Is there a gap in a weighted Motzkin chain?

Each site of an infinite chain has the states |0⟩, |u⟩, |d⟩, and H = Σhᵢ, where hᵢ acts on 2 consecutive sites as P₁ + P₂ + P₃ + P₄, with orthogonal projectors on
P₁: |0u⟩ − 4|u0⟩
P₂: 2|d0⟩ − 3|0d⟩
P₃: |00⟩ − 4|ud⟩
P₄: |du⟩
Bound Δ, the infimum of the positive spectrum over all finite defects and domain walls between zero-energy states.

All bounds are rounded outwards (lower ones down, upper ones up). The percentage width comes from the printed bounds, as does the percentage after “at least”, which is rounded down.

The moves conserve the count N(u) − N(d). Up to period 3, the repeating patterns on which no term acts are u and d.

Upper bounds. H maps a finite defect in such patterns only to other shapes and positions of it, and any positive level among these is at least Δ (z is the Bloch phase per step, tried at ±1). A search of hundreds of defects for low levels gave these examples:
- …uuu 0 uuu… only hops, in steps of 1. On it 17H = 17 − 4z − 4z⁻¹. At z = 1 this is 9/17.
- …ddd 0 ddd… only hops, in steps of 1. On it 13H = 13 − 6z − 6z⁻¹. At z = 1 this is 1/13.

On 3 sites, h₁+h₂ splits the strings on which it acts into connected classes:
000 0ud u0d ud0: [[26,−52,0,−52], [−52,221,−52,0], [0,−52,361,−102], [−52,0,−102,276]]/221, eigenvalues 0.00316, 0.921, 1.08, 2.00
00u 0u0 u00 uud udu: [[2,−4,0,0,−4], [−4,17,−4,0,0], [0,−4,17,−4,0], [0,0,−4,16,0], [−4,0,0,0,33]]/17, eigenvalues 0.0280, 0.668, 1, 1.33, …
00d 0d0 udd d00 dud: [[166,−102,−52,0,0], [−102,221,0,−102,0], [−52,0,208,0,0], [0,−102,0,81,−52], [0,0,0,−52,429]]/221, eigenvalues 0.0178, 0.502, 1, 1.50, …
0uu u0u uu0: [[1,−4,0], [−4,17,−4], [0,−4,16]]/17, eigenvalues 0, 13/17, 21/17
0du d0u du0: [[374,−102,0], [−102,81,−52], [0,−52,429]]/221, characteristic polynomial (x − 2)(221x² − 442x + 77), eigenvalues 0.193, 1.81, 2
0dd d0d dd0: [[9,−6,0], [−6,13,−6], [0,−6,4]]/13, eigenvalues 0, 7/13, 19/13
duu (and 1 more with this spectrum): 1

Lower bounds. Let εₘ be the least nonzero level of m consecutive terms with open ends. Terms more than 1 apart commute, so their products are ≥ 0, and ‖h‖ ≤ 1. Squaring the block and adding its translates, as Knabe did, then gives Δ ≥ (mεₘ − 1)/(m − 1), which no length below makes positive. More flexibly, a semidefinite program makes Σᵢⱼhᵢhⱼ/(m − |i − j|) − γΣhᵢ/m + Y⊗1 − 1⊗Y ≥ 0 on the block, where Y acts on the excited states of m − 1 terms, within each class of strings that they connect. Over all translates Y cancels and only distant products are missing, so H² ≥ γH and Δ ≥ γ.
m | largest matrix | εₘ ≥ | in the class of | unknowns in Y | γ | seconds
2 | 5 | 0.00315 | 000 | 4 | fails (≈ −0.95) | 0.03
3 | 12 | 0.00878 | 0000 | 54 | fails (≈ −0.017) | 0.04
4 | 30 | 0.0146 | 00000 | 371 | 0.0314 | 0.3
5 | 76 | 0.0166 | 00dddd | 2625 | 0.0479 | 6
6 | 196 | 0.0163 | 00ddddd | – | not run | 0.2

What mattered at m = 4. Each version of that inequality is limited by a worst block state (uncertified), whose products at distance 0, 1, … add up to about the best γ, in units of its energy. With Y = 0 it has 2, 11, 48, 39% of its energy on successive terms, whereas Y forces equal shares.
version | % of its energy in the leading parts of h | products by distance | γ
Y = 0 | P₃: 50, P₄: 48, P₂: 2 | 1.000, −1.311, ≈0, ≈0 | none
no products beyond distance 1 | P₂: 41, P₁: 21, P₄: 19, P₃: 19 | 1.000, −1.160 | none
full | P₂: 41, P₄: 22, P₃: 21, P₁: 16 | 1.0000, −1.1058, 0.1205, 0.0167 | 0.0314

So 0.0479 ≤ Δ ≤ 1/13, a width of 38% of the upper bound. The level ε₆ ≤ 0.0164, with <1, 1, 3, 11, 47, 38% of its energy on successive terms, lies at least 65% below Δ: the ends put it inside the bulk gap.